Which solvable potential comes closest to a sum of two powers?

In the continuum in three dimensions, H = −∇² + V(r) (ħ = 1, mass ½), with V(r) = r^(3/2) + 4r. With n radial nodes, bound the levels (n = 1, ℓ = 2), (n = 3, ℓ = 0), (n = 0, ℓ = 6) and (n = 2, ℓ = 3) by pointwise comparison with solvable potentials. Errors, in brackets, are relative to the kinetic energy.

Bounds are rounded outwards (lower ones down, upper ones up). Errors and the gap come from the printed numbers.

Let U be V plus the centrifugal term. If U − W ≥ c everywhere, min–max puts each level above c plus W's level, and U − W ≤ c puts it below. Each c is proved in interval arithmetic, for rounded parameters. Only some of the forms tried are listed. On each side the last is the best, leaving aside any that barely improves on a simpler one. Errors are measured from the middle of the node count's interval.

For n = 1, ℓ = 2, U = r^(3/2) + 4r + 6/r², and a validated node count gives 17.5890 < E < 17.5891, with a kinetic energy near 6.37.
- The Coulomb form, W = s(s − 1)/r² − b/r, has the level −b²/(2n + 2s)². With s = 3 and b = 18.4: W = 6/r² − 18.4/r and U − W ≥ 19.829, tightest at r ≈ 1.8. Adding −(18.4/8)² ≈ −5.290 gives E ≥ 14.53 (48%).
- The Pöschl–Teller form, W = α²s(s − 1)/sinh²(αr) − α²b(b + 1) sech²(αr), has the level −α²(b − s − 2n)² if b > s + 2n. With α = 0.26, s = 2.85 and b = 21.2: W = 0.356421/sinh²(0.26r) − 31.815264 sech²(0.26r) and U − W ≥ 35.5889, tightest at r ≈ 2.6. Adding −(0.26·16.35)² ≈ −18.0710 gives E ≥ 17.517 (1.1%).
- From below, the search found no gain from moving s away from 3 in the Coulomb form.
- The oscillator form, W = s(s − 1)/r² + b²r², has the level b(4n + 2s + 1). With s = 3 and b = 1.2: W = 6/r² + 1.44r² and U − W ≤ 5.097, tightest at r ≈ 2.2. Adding 1.2·11 ≈ 13.200 gives E ≤ 18.30 (11%).
- The trigonometric Rosen–Morse form, W = s(s − 1)α²/sin²(αr) − bα cot(αr), has the level −b²/(2n + 2s)² + α²(n + s)² inside a wall at π/α. With α = 0.6, s = 4.04 and b = 16: W = 4.421376/sin²(0.6r) − 9.6 cot(0.6r) and U − W ≤ 11.17, tightest at r ≈ 0.96 and 2.6. Adding 3.024² − (16/10.08)² ≈ 6.625 gives E ≤ 17.80 (3.3%).
- From above, the search found no gain from moving s away from 3 in the oscillator form.
The gap is 4.4%. This is how far the two best curves lie from U:
r | 0.66 | 1 | 2.2 | 2.8 | 3.3
probability inside r | 2% | 14% | 47% | 85% | 98%
Pöschl–Teller, below | 0.272 | 0.014 | 0.053 | 0.009 | 0.214
trigonometric Rosen–Morse, above | 0.974 | 0.006 | 0.119 | 0.046 | 0.841

For n = 3, ℓ = 0, U = r^(3/2) + 4r, and a validated node count gives 21.664 < E < 21.665, with a kinetic energy near 7.90.
- Pöschl–Teller, with α = 0.28, s = 0.94 and b = 20: W = −0.00442176/sinh²(0.28r) − 32.928 sech²(0.28r) and U − W ≥ 34.638, tightest at r ≈ 0.33 and 3.1. Adding −(0.28·13.06)² ≈ −13.372 gives E ≥ 21.26 (5.1%).
- Trigonometric Rosen–Morse, with α = 0.64, s = 2.15 and b = 11.1: W = 1.012736/sin²(0.64r) − 7.104 cot(0.64r) and U − W ≤ 13.571, tightest at r ≈ 0.48 and 3.2. Adding 3.296² − (11.1/10.3)² ≈ 9.702 gives E ≤ 23.28 (20%).
- Oscillator, with s = 1 and b = 1.11: W = 1.2321r² and U − W ≤ 6.264, tightest at r ≈ 2.6. Adding 1.11·15 ≈ 16.650 gives E ≤ 22.92 (16%).

For n = 0, ℓ = 6, U = r^(3/2) + 4r + 42/r², and a validated node count gives 22.6780 < E < 22.6781, with a kinetic energy near 8.25.
- Coulomb, with s = 7 and b = 39.5: W = 42/r² − 39.5/r and U − W ≥ 29.752, tightest at r ≈ 2.5. Adding −(39.5/14)² ≈ −7.960 gives E ≥ 21.79 (11%).
- Pöschl–Teller, with α = 0.18, s = 6.68 and b = 37.5: W = 1.22933376/sinh²(0.18r) − 46.7775 sech²(0.18r) and U − W ≥ 53.4427, tightest at r ≈ 3.0. Adding −(0.18·30.82)² ≈ −30.7759 gives E ≥ 22.666 (0.15%).
- Oscillator, with s = 7 and b = 1.11: W = 42/r² + 1.2321r² and U − W ≤ 6.264, tightest at r ≈ 2.6. Adding 1.11·15 ≈ 16.650 gives E ≤ 22.92 (2.9%).
- Trigonometric Rosen–Morse, with α = 0.4, s = 8.93 and b = 40.8: W = 11.330384/sin²(0.4r) − 16.32 cot(0.4r) and U − W ≤ 15.1665, tightest at r ≈ 3.1. Adding 3.572² − (40.8/17.86)² ≈ 7.54054 gives E ≤ 22.708 (0.36%).

For n = 2, ℓ = 3, U = r^(3/2) + 4r + 12/r², and a validated node count gives 24.086 < E < 24.087, with a kinetic energy near 8.80.
- Coulomb, with s = 4 and b = 31.6: W = 12/r² − 31.6/r and U − W ≥ 26.419, tightest at r ≈ 2.3. Adding −(31.6/12)² ≈ −6.934 gives E ≥ 19.48 (52%).
- Pöschl–Teller, with α = 0.21, s = 3.82 and b = 30.1: W = 0.47506284/sinh²(0.21r) − 41.282451 sech²(0.21r) and U − W ≥ 45.877, tightest at r ≈ 1.1 and 3.3. Adding −(0.21·22.28)² ≈ −21.891 gives E ≥ 23.98 (1.2%).
- Oscillator, with s = 4 and b = 1.08: W = 12/r² + 1.1664r² and U − W ≤ 6.741, tightest at r ≈ 2.8. Adding 1.08·17 ≈ 18.360 gives E ≤ 25.11 (12%).
- Trigonometric Rosen–Morse, with α = 0.47, s = 5.54 and b = 26.9: W = 5.55598844/sin²(0.47r) − 12.643 cot(0.47r) and U − W ≤ 15.005, tightest at r ≈ 1.2 and 3.4. Adding 3.5438² − (26.9/15.08)² ≈ 9.377 gives E ≤ 24.39 (3.4%).

By these comparisons, the step from (n = 1, ℓ = 2) up to (n = 3, ℓ = 0) is between 3.4 and 5.5, which proves their order.